Four protons and five neutrons in the 0f7/2 shell with pairing and a hexadecapole force: bounds on the lowest I = 1/2, T = 1/2 level

Four protons and five neutrons occupy one j = 7/2 orbit, a finite basis of 16 states, as in the simplest model of ⁴⁹Cr on a ⁴⁰Ca core. In MeV,
H = −3 n₀ − 0.37 n₁ + 0.33 n₂ + 0.44 n₃ − 0.11 n₄ − 0.45 n₅ + 0.33 n₆ − 0.07 n₇,
where n_J counts the pairs of angular momentum J = 0, …, 7 (isospin 1 for even J, 0 for odd). The pair energies are those of a hexadecapole–hexadecapole attraction, rounded, with a further 2 MeV of attraction for J = 0. Bound E, the lowest of the seven levels with total spin I = 1/2 and isospin T = 1/2.

Bounds are rounded outwards (lower ones down, upper ones up), and the certificate's collected terms down. Gaps and percentages come from the printed numbers.

⟨H⟩ depends only on the mean n_J ≥ 0, so minimizing it under any conditions that every state obeys bounds E from below. There are 9·8/2 = 36 pairs, so E ≥ 36·(−3) = −108. Written as a sum over pairs, T² fixes Y = n₀ + n₂ + n₄ + n₆ at T(T + 1)/2 + 3·9·7/8 = 24. Likewise I² fixes X = 2 n₁ + 6 n₂ + 12 n₃ + 20 n₄ + 30 n₅ + 42 n₆ + 56 n₇ at I(I + 1) + 9·7·j(j + 1) = 3/4 + 3969/4 = 993. These sum rules give −47.39, at n₀ = 229/14, n₆ = 107/14 and n₇ = 12.

The square of the rank-k multipole operator (k = 2, …, 7) can't be negative. Recoupled into pairs, it is G_k = 9 + 2 Σ R_k(J) n_J ≥ 0, with R_k(J) = −8(−1)^J{7/2 7/2 J; 7/2 7/2 k} (a 6j symbol). The isovector one (k ≥ 1) is G′_k = 27 + 2 (Σ_(J even) − 3 Σ_(J odd)) R_k(J) n_J ≥ 0. The seven holes form pairs too. In a channel of w = 2J + 1 (singlet) or 3(2J + 1) (triplet) states, reordering the operators counts h_J = n_J + w(1 − 2·9/16) ≥ 0 of them, so n₀ ≥ 3/8, n₁ ≥ 3/8, n₂ ≥ 15/8, n₃ ≥ 7/8, n₄ ≥ 27/8, n₅ ≥ 11/8, n₆ ≥ 39/8 and n₇ ≥ 15/8. The SO(5) quasi-spin Casimir gives n₀ = [(9 − v)(13 − v)/4 + t(t + 1) − 3/4]/8 at seniority v and reduced isospin t. State counting allows (v, t) = (3, 1/2), (5, 3/2), (5, 1/2) and (7, 1/2), with n₀ = 15/8, 11/8, 1 and 3/8, so n₀ ≤ 15/8.

Of these 22 inequalities the minimum violates 13. Each step imposes the violated one that raises the bound most. Only the closest runners-up are named, and bounds come from the unrounded minima.
1. Imposing n₀ ≤ 15/8 gives E ≥ −10.68, at n₀ = 15/8, n₄ = 177/8, n₅ = 243/52 and n₇ = 381/52. In its place, G₅ (which was −25) would give −23.26, G₇ (which was −24) would give −24.45 and G′₃ (which was −29) would give −31.79.
2. Imposing n₂ ≥ 15/8 gives E ≥ −9.47, at n₀ = 15/8, n₂ = 15/8, n₄ = 81/4, n₅ ≈ 3.66 and n₇ ≈ 8.34. In its place, G₅ (which was −11) would give −9.59, n₃ ≥ 7/8 would give −9.67 and G′₅ (which was −7.4) would give −9.91.
3. Imposing n₃ ≥ 7/8 gives E ≥ −8.46, at n₀ = 15/8, n₂ = 15/8, n₃ = 7/8, n₄ = 81/4, n₅ ≈ 2.18 and n₇ = 465/52. In its place, G₅ (which was −7.9) would give −8.71.
4. G₅ = 9 − (6006 n₀ + 286 n₁ − 3146 n₂ + 78 n₃ + 2678 n₄ − 2178 n₅ + 742 n₆ − 98 n₇)/3003 is −8.99 there. Imposing G₅ ≥ 0 gives E ≥ −7.60, at n₀ = 15/8, n₂ = 15/8, n₃ = 7/8, n₄ ≈ 12.94, n₅ ≈ 8.36, n₆ ≈ 7.31 and n₇ ≈ 2.76. In its place, G′₁ (which was −32) would give −7.77.
5. G′₅ = 27 − (6006 n₀ − 858 n₁ − 3146 n₂ − 234 n₃ + 2678 n₄ + 6534 n₅ + 742 n₆ + 294 n₇)/3003 is −6.5 there. Imposing G′₅ ≥ 0 gives E ≥ −6.88, at n₀ = 15/8, n₂ ≈ 3.34, n₃ = 7/8, n₄ ≈ 13.34, n₅ ≈ 6.01, n₆ ≈ 5.45 and n₇ ≈ 5.12. In its place, G₂ (which was −5.1) would give −7.07.
6. G′₁ = 27 − (126 n₀ − 354 n₁ + 102 n₂ − 234 n₃ + 46 n₄ − 18 n₅ − 42 n₆ + 294 n₇)/63 is −7.19 there. Imposing G′₁ ≥ 0 gives E ≥ −6.74, at n₀ = 15/8, n₁ ≈ 0.481, n₂ ≈ 2.98, n₃ = 7/8, n₄ ≈ 12.63, n₅ ≈ 6.09, n₆ ≈ 6.51 and n₇ = 414/91. In its place, n₁ ≥ 3/8 would give −6.77.
Now all 22 hold, and n₂ ≥ 15/8 is no longer tight. For a certificate, subtract the conditions with rounded multipliers, collect terms, and give all 36 pairs the lowest coefficient:
H ≥ H − 2.33 (15/8 − n₀) − 0.7687 h₃ − 0.1517 G₅ − 0.1547 G′₅ − 0.01861 G′₁ − 0.504 (Y − 24) − 0.009839 (X − 993)
≥ 12.1253 − 0.5240 n₀ − 0.5241 n₁ − 0.5239 n₂ − 0.5241 n₃ − 0.5240 n₄ − 0.5240 n₅ − 0.5240 n₆ − 0.5240 n₇
≥ 12.1253 − 36·0.5241 ≥ −6.75. The unrounded certificate, which isn't printed, proves the stronger −6.74.
Leaving out one group at a time, the linear program falls to −10.53 without seniority, to −7.41 without the hole pairs, to −7.27 without the odd-rank G_k and to −6.93 without the G′_k, and can spare the even-rank G_k.

Trial states in this sector bound E from above. One of greatest G₂, with n_J ≈ 1.17, 1.32, 6.31, 2.75, 6.65, 2.77, 9.87, 5.15, gives E ≤ 0.21. The best I = 1/2, T = 1/2 vector in 313 determinants (70 ms), with n_J ≈ 1.76, 1.35, 3.89, 2.27, 9.21, 3.77, 9.14, 4.62, gives E ≤ −3.50. The best vector's excess of 3.25 MeV over −6.75 comes from the certificate's terms (multiplier times value in the unrounded state), led by 0.1547·8.99 for G′₅ (43%), 0.7687·1.39 for h₃ (33%), 2.33·0.118 for (15/8 − n₀) (8%), 0.1517·1.79 for G₅ (8%) and 0.01861·12.1 for G′₁ (7%). The other 1% is rounding and smaller terms.

For O of the form a†a†a† (T1) or a†a†a (T2), the three-body terms of O†O + OO† ≥ 0 cancel, which leaves 37 matrix conditions on the n_J, of size ≤ 8. Step 6 violates 21, above all T2 at rank 5/2 and isospin 1/2. That one implies −27 n₀ + 124 n₁ + 54 n₂ + 146 n₃ − 30 n₄ − 20 n₅ − 2 n₆ − 6 n₇ ≥ 0, where step 6 has −243, and this cut alone gives −6.14. With all 37, a minimum (uncertified) has n_J ≈ 1.88, 1.56, 3.60, 0.98, 9.91, 5.12, 8.62, 4.34.
conditions | E ≥ | gap | time
sum rules | −47.39 | 1146% | <1 ms
linear program | −6.74 | 85% | 1 ms
+ T1 | −5.77 | 59% | 20 ms
+ T2 | −5.44 | 51% | 40 ms
Gaps to the upper bound are shares of the 3.83 MeV of binding below 0.33, the mean energy of all T = 1/2 states. So −5.44 ≤ E ≤ −3.50 MeV, with the lower bound from the T2 row, whose own certificate isn't printed.

Nearby spins have these numbers of levels, two lower bounds and upper bound.
I | levels | linear program | + T1, T2 | E ≤
1/2 | 7 | −6.74 | −5.44 | −3.50
3/2 | 11 | −7.59 | −6.42 | −5.30
5/2 | 16 | −7.54 | −6.37 | −3.87
7/2 | 20 | −9.21 | −7.83 | −6.77
9/2 | 20 | −7.38 | −6.15 | −5.06
11/2 | 21 | −7.26 | −5.99 | −4.22
13/2 | 20 | −6.24 | −4.89 | −3.40
15/2 | 17 | −6.95 | −5.51 | −4.29
The lowest T = 1/2 level lies at or below −6.77. Run on all 16 possible spins, listed or not, the linear program leaves I = 3/2, 5/2, 7/2, 9/2, 11/2 or 15/2 for it, the least bound among the rest being −6.74 at I = 1/2. Adding T1 and T2 proves that I = 7/2, the least bound among the rest being −6.42 at I = 3/2.